Gap of a valence-bond solid of spins 5/2, 3/2 and 3

An infinite chain repeats the sites A, B, C, of spins 5/2, 3/2, 3. H = Σhᵢ has 2P(4) on AB, P(7/2) + P(9/2) on BC and 3P(5/2) + P(7/2) + 2P(9/2) + 3P(11/2) on CA, where P(J) projects two neighbours on total spin J. Bound the bulk gap Δ.

All bounds are rounded outwards (lower ones down, upper ones up). The percentage width comes from the printed bounds, as does the percentage after “at least”, which is rounded down.

The ground state Ω has n = 1, 2, 4 spin-½ singlets on AB, BC, CA, which caps J at 3, 5/2, 3/2, and is unique by the AKLT argument. With x = Sᵢ·Sᵢ₊₁:
AB: J = 1, 2, 3, 4 has x = −21/4, −13/4, −1/4, 15/4, so h = (4x + 21)(4x + 13)(4x + 1)/8064
BC: J = 3/2, 5/2, 7/2, 9/2 has x = −6, −7/2, 0, 9/2, so h = −(x + 6)(2x + 7)(x − 6)/252
CA: J = 1/2, 3/2, 5/2, 7/2, 9/2, 11/2 has x = −10, −17/2, −6, −5/2, 2, 15/2, so h = −(x + 10)(2x + 17)(1792x³ − 12662x² − 12219x + 21150)/4989600

Upper bounds. The single mode ΣuᵢSᵢᶻΩ is orthogonal to Ω. Sᵢᶻ raises a bond's total spin J by at most 1, so the bond costs K|uᵢ − uᵢ₊₁|², with K the product of the top J's probability, the mean squared matrix element and the first penalty. Correlations are ⟨SᵢᶻSⱼᶻ⟩ = (Sᵢ+1)(Sⱼ+1)/3 times −n/(n+2) for each bond between.
bond | J: probability | squared element | K | −n/(n+2)
AB | 1: 3/10, 2: 7/18, 3: 14/45 | 3 → 4: 45/112 | 1/4 | −1/3
BC | 3/2: 3/5, 5/2: 2/5 | 5/2 → 7/2: 5/7 | 2/7 | −1/2
CA | 1/2: 5/9, 3/2: 4/9 | 3/2 → 5/2: 9/5 | 12/5 | −2/3
For uᵢ = (−1)ⁱ a cell has energy 411/35 and squared norm 355/12, so Δ ≤ 0.397. Multiplying uᵢ by 1, −4, −2 on A, B, C changes these to 2091/140 and 991/16, so Δ ≤ 0.242. Optimizing a plane wave that alters Ω's matrix-product tensors on 1, 2, 3 sites (21, 93, 610 parameters, 2 s) gives Δ ≤ 0.241, 0.201, 0.193 at a phase per cell of π. On 2 sites, waves with Sᶻ = 0, 1, 2 give 0.201, 0.201, 0.552.

On three sites the penalized spins of the two bonds overlap by 6j symbols. The lowest sectors of h₁ + h₂ with several states in which both bonds can be penalized:
sites | total spin | bond spins | overlaps | least nonzero level
ABC | 2 | 4 × 7/2,9/2 | [[5√3/42,√6/84]] | (E − 1)(196E² − 588E + 375) = 0, E = (21 − √66)/14
ABC | 3 | 4 × 7/2,9/2 | [[√66/21,√15/42]] | (E − 1)(98E² − 294E + 165) = 0, E = (21 − √111)/14
ABC | 4 | 4 × 7/2,9/2 | [[5√6/21,5√3/42]] | (E − 1)(98E² − 294E + 121) = 0, E = (21 − √199)/14
ABC | 5 | 4 × 7/2,9/2 | [[5√39/42,5√42/84]] | 3/14
BCA | 1 | 7/2 × 5/2 | [[√7/7]] | 7E² − 28E + 18 = 0, E = (14 − √70)/7
BCA | 2 | 7/2,9/2 × 5/2,7/2 | [[19√15/105,4√3/21], [√30/21,√6/42]] | 490E⁴ − 2940E³ + 5003E² − 3036E + 486 = 0, E = 0.2459
BCA | 3 | 7/2,9/2 × 5/2,7/2,9/2 | [[√6/6,2/3,√110/42], [√165/21,√110/42,1/21]] | 28812E⁴ − 230496E³ + 626416E² − 686392E + 253467 = 0, E = 0.7864
BCA | 4 | 7/2,9/2 × 5/2,7/2,9/2,11/2 | [[−5√22/42,2√33/21,13√462/462,4√77/231], [5√11/21,√66/14,√231/77,1/√1386]] | 2058E⁴ − 22638E³ + 89887E² − 151585E + 90375 = 0, E = 1.412
CAB | 2 | 5/2,7/2 × 4 | [[3√5/14], [1/7]] | 98E³ − 588E² + 939E − 441 = 0, E = 0.9063
CAB | 3 | 5/2,7/2,9/2 × 4 | [[3√11/14], [√66/21], [√15/42]] | 294E⁴ − 2352E³ + 5773E² − 5079E + 1188 = 0, E = 0.3617
CAB | 4 | 5/2,7/2,9/2,11/2 × 4 | [[5√33/42], [√22/7], [5√77/154], [1/√462]] | (E − 3)(1078E³ − 8624E² + 20437E − 14827) = 0, E = 1.468
CAB | 5 | 7/2,9/2,11/2 × 4 | [[√273/21], [5√3003/462], [3√77/154]] | 462E³ − 3696E² + 9323E − 7233 = 0, E = 1.504
Over all sectors, listed or not, the nonzero levels are at least 3/14 on ABC; 0.2459 on BCA; 0.3616 on CAB. As H² ≥ Σ(hᵢ + hᵢ₊₁)² − Σhᵢ², and h² is at most its largest weight times h, H² ≥ γH holds with γ, set by CA, equal to 0.2459 + 0.3616 − 3, which is not positive.

Lower bounds. Let εₘ be the least nonzero level of m consecutive terms with open ends. Terms more than 1 apart commute, so their products are ≥ 0, and ‖h‖ ≤ 3. Squaring the block and adding its translates, as Knabe did, then gives Δ ≥ (mεₘ − 3)/(m − 1), which no length below makes positive. More flexibly, a semidefinite program makes Σᵢⱼhᵢhⱼ/(m − |i − j|) − γΣhᵢ/m + Y⊗1 − 1⊗Y ≥ 0 on the block, where Y acts on the excited states of m − 1 terms, within each total spin. Over all translates Y cancels and only distant products are missing, so H² ≥ γH and Δ ≥ γ.
m | largest matrix | εₘ ≥ | its total spin and sites | unknowns in Y | γ | seconds
2 | 4 | 3/14 | 5, ABC | 7 | fails (≈ −1.0) | 0.05
3 | 21 | 0.2031 | 5/2, ABCA | 113 | fails (≈ −0.0096) | 0.3
4 | 104 | 0.2110 | 4, ABCAB | 2411 | 0.166 | 6
5 | 390 | 0.2162 | 1, ABCABC | – | not run | 1

What mattered at m = 4. Each version of that inequality is limited by a worst block state (uncertified), whose products at distance 0, 1, … add up to about the best γ, in units of its energy. With Y = 0 it has 9, 45, 28, 18% of its energy on successive terms, whereas Y forces equal shares, on average over where the block starts.
version | % of its energy in the leading parts of h | products by distance | γ
Y = 0 | BC(7/2): 42, AB(4): 27, CA(5/2): 21, CA(7/2): 7, the rest: 3 | 1.696, −2.099, 0.249, 0.005 | none
no products beyond distance 1 | BC(7/2): 37, AB(4): 30, CA(5/2): 21, CA(7/2): 8, the rest: 4 | 1.730, −1.981 | none
full | BC(7/2): 53, AB(4): 23, CA(5/2): 18, CA(7/2): 4, the rest: 2 | 1.591, −1.631, 0.196, 0.011 | 0.166

So 0.166 ≤ Δ ≤ 0.193, a width of 14% of the upper bound. The bound from the best explicit u above is too high by at least 25%.